First hole band in a continuum model of alternately twisted trilayer MoSe₂ at 2.5°

Take a moiré period of 7.5 nm and a mass of 0.6 mₑ, rounded so that a wave p = (h, j), in reciprocal vectors 60° apart, costs 59|p|² = 59(h² + hj + j²) meV. Summing over g = (1, 0), (−1, 1), (0, −1), and with illustrative couplings, one valley's holes see −16 Σ cos(g·r + 75°) in layer 1, −32 Σ cos(g·r − 75°) in layer 2 and −16 Σ cos(g·r + 75°) in layer 3. Tunnelling out of layer 2 multiplies by −24 Σ exp(iq·r), over q = (−1/3, −1/3), (2/3, −1/3), (−1/3, 2/3). Bloch vector k has p = k + G + K in layers 1 and 3 and k + G − K in layer 2, with K = (1/3, 1/3). G is any reciprocal vector. With bands E₁(k) ≤ E₂(k) ≤ …, bound the first one's width W and the gap Δ = min E₂ − max E₁, and test whether the band is topological.

Bounds not marked as approximate are rounded outwards (lower ones down, upper ones up), scaled squared distances up and margins down. Percentages and bounds on W and Δ come from the printed numbers.

The potential is at least −67.9 and the tunnelling at most 101.9 in norm, so H ≥ 59|p|² − 169.8. Using that on the waves beyond a cutoff, in the Schur complement, gives a lower matrix to set against Ritz's. At Γ and ±K, combine each wave with its turns by 120°, which takes (1, 0) to (−1, 1), and by 240°, weighted by 1, ωᵐ and ω²ᵐ, with ω = exp(2πi/3). H conserves this rotation index m, and the waves with |p|² ≤ 1/3 give these small matrices:

k | m | layer: diagonal entry | size of coupling | lowest level ≤ | with more waves
Γ | 0 | 1: 59/3 − 16 cos 75° ≈ 15.53; 2: 59/3 − 32 cos 75° ≈ 11.38; 3: 59/3 − 16 cos 75° ≈ 15.53 | 48, 48 | −54.45 | [−68.45, −68.44]
Γ | 1 | 1: 59/3 − 16 cos 195° ≈ 35.12; 2: 59/3 − 32 cos 195° ≈ 50.58; 3: 59/3 − 16 cos 195° ≈ 35.12 | 24, 24 | 8.04 | [−27.66, −27.65]
Γ | 2 | 1: 59/3 − 16 cos 315° ≈ 8.35; 2: 59/3 − 32 cos 315° ≈ −2.96; 3: 59/3 − 16 cos 315° ≈ 8.35 | 24, 24 | −31.71 | [−38.72, −38.71]
K | 0 | 1: 59/3 − 16 cos 75° ≈ 15.53; 2: 0; 3: 59/3 − 16 cos 75° ≈ 15.53 | 24√3, 24√3 | −51.53 | [−71.28, −71.27]
K | 1 | 1: 59/3 − 16 cos 315° ≈ 8.353; 3: 59/3 − 16 cos 315° ≈ 8.353 | 0 | 8.36 | [−24.39, −24.38]
K | 2 | 1: 59/3 − 16 cos 195° ≈ 35.121; 3: 59/3 − 16 cos 195° ≈ 35.121 | 0 | 35.13 | [−22.61, −22.60]
−K | 0 | 1: 0; 2: 59/3 − 32 cos 75° ≈ 11.38; 3: 0 | 24√3, 24√3 | −53.37 | [−70.68, −70.67]
−K | 1 | 2: 59/3 − 32 cos 315° ≈ −2.96 | – | −2.96 | [−33.37, −33.36]
−K | 2 | 2: 59/3 − 32 cos 195° ≈ 50.58 | – | 50.58 | [−20.59, −20.58]

In the whole zone |k| ≤ 1/√3, and one lower matrix serves for all levels below −23 if the omitted waves lie higher:

waves | omitted waves at least | upper − lower for E₁ and E₂ at the corners
36 | 59(√(13/3) − 1/√3)² − 169.8 ≈ −36 | no bound
63 | 59(√(19/3) − 1/√3)² − 169.8 ≈ 52 | up to about 0.67
108 | 59(√(31/3) − 1/√3)² − 169.8 ≈ 241 | up to about 0.0015

The rotations and a mirror with complex conjugation leave 1/6 of the zone, a triangle with corners Γ = (0, 0), K′ = (2/3, −1/3) and K = (1/3, 1/3) (K′ is equivalent to −K). Cut it into cells, and let μ ≤ E₁ be the lower matrix's least eigenvalue. For any point c, μ − 59|k − c|² is concave in k, so its least value at the corners bounds the whole cell. With rounded entries, four triangles give E₁ ≥ −74.31:

corners | μ there | c | 59 × squared distance to c | least difference
Γ, (1/3, −1/6), (1/6, 1/6) | −68.45, −69.84, −70.07 | (0.21, 0.01) | 2.74, 1.46, 1.16 | −71.30
(1/6, 1/6), (1/3, −1/6), K | −70.07, −69.84, −71.28 | (0.33, 0.11) | 1.22, 4.47, 2.99 | −74.31
(1/3, −1/6), (1/2, 0), K | −69.84, −70.73, −71.28 | (0.33, 0.11) | 4.47, 1.32, 2.99 | −74.31
(1/3, −1/6), K′, (1/2, 0) | −69.84, −70.68, −70.73 | (0.53, −0.16) | 2.37, 1.48, 1.29 | −72.21

From above, freeze each cell's lowest state at its centre. Its energy is convex in k, so the corners prove E₁ ≤ −65.43:

corners | frozen state's energy there
Γ, (1/3, −1/6), (1/6, 1/6) | −66.33, −67.91, −68.07
(1/6, 1/6), (1/3, −1/6), K | −69.54, −65.43, −68.12
(1/3, −1/6), (1/2, 0), K | −65.89, −70.30, −67.68
(1/3, −1/6), K′, (1/2, 0) | −68.48, −69.16, −69.00

E₂ is bounded from below like E₁, after adding to the lower matrix a large multiple of the projector on the centre's lowest state, which has rank one. Conversely, E₁ ≤ −71.2770 at K, E₁ ≥ −68.4433 at Γ and E₂ ≤ −38.7109 at Γ, so Δ ≤ 29.7324 and W ≥ 2.8337. The slack is the distance to that, as a share of it. Now bisect the worst cell repeatedly, each half keeping its parent's bound if that is better. Here the corner values and distances aren't rounded.

triangles, at most | min E₁ ≥ | max E₁ ≤ | min E₂ ≥ | W ≤ | slack | time
4 | −74.28 | −65.43 | −39.41 | 8.85 | 212% | 0.3 s
16 | −71.49 | −68.29 | −38.72 | 3.20 | 13% | 1.1 s
64 | −71.2776 | −68.4431 | −38.7114 | 2.8345 | 0.028% | 3.0 s

So 2.8337 ≤ W ≤ 2.8345 and 29.7317 ≤ Δ ≤ 29.7324 meV. The band is isolated, with Δ/W ≥ 10, and has m = 0, 0 and 0 at Γ, K and −K. Up to sign, their sum is the Chern number modulo 3, so that is a multiple of 3, perhaps zero.

As the tunnelling varies from its 24 meV, these are the lowest state's m and the least margin by which it lies below the next:

tunnelling | Γ | K | −K
2 | 2, by 16 | 0, by 24 | 1, by 5.6
5 | 2, by 8.8 | 0, by 25 | 1, by 0.41
12 | 0, by 7.6 | 0, by 33 | 0, by 14
30 | 0, by 38 | 0, by 52 | 0, by 45

So bands 1 and 2 touch at Γ and −K between 5 and 12.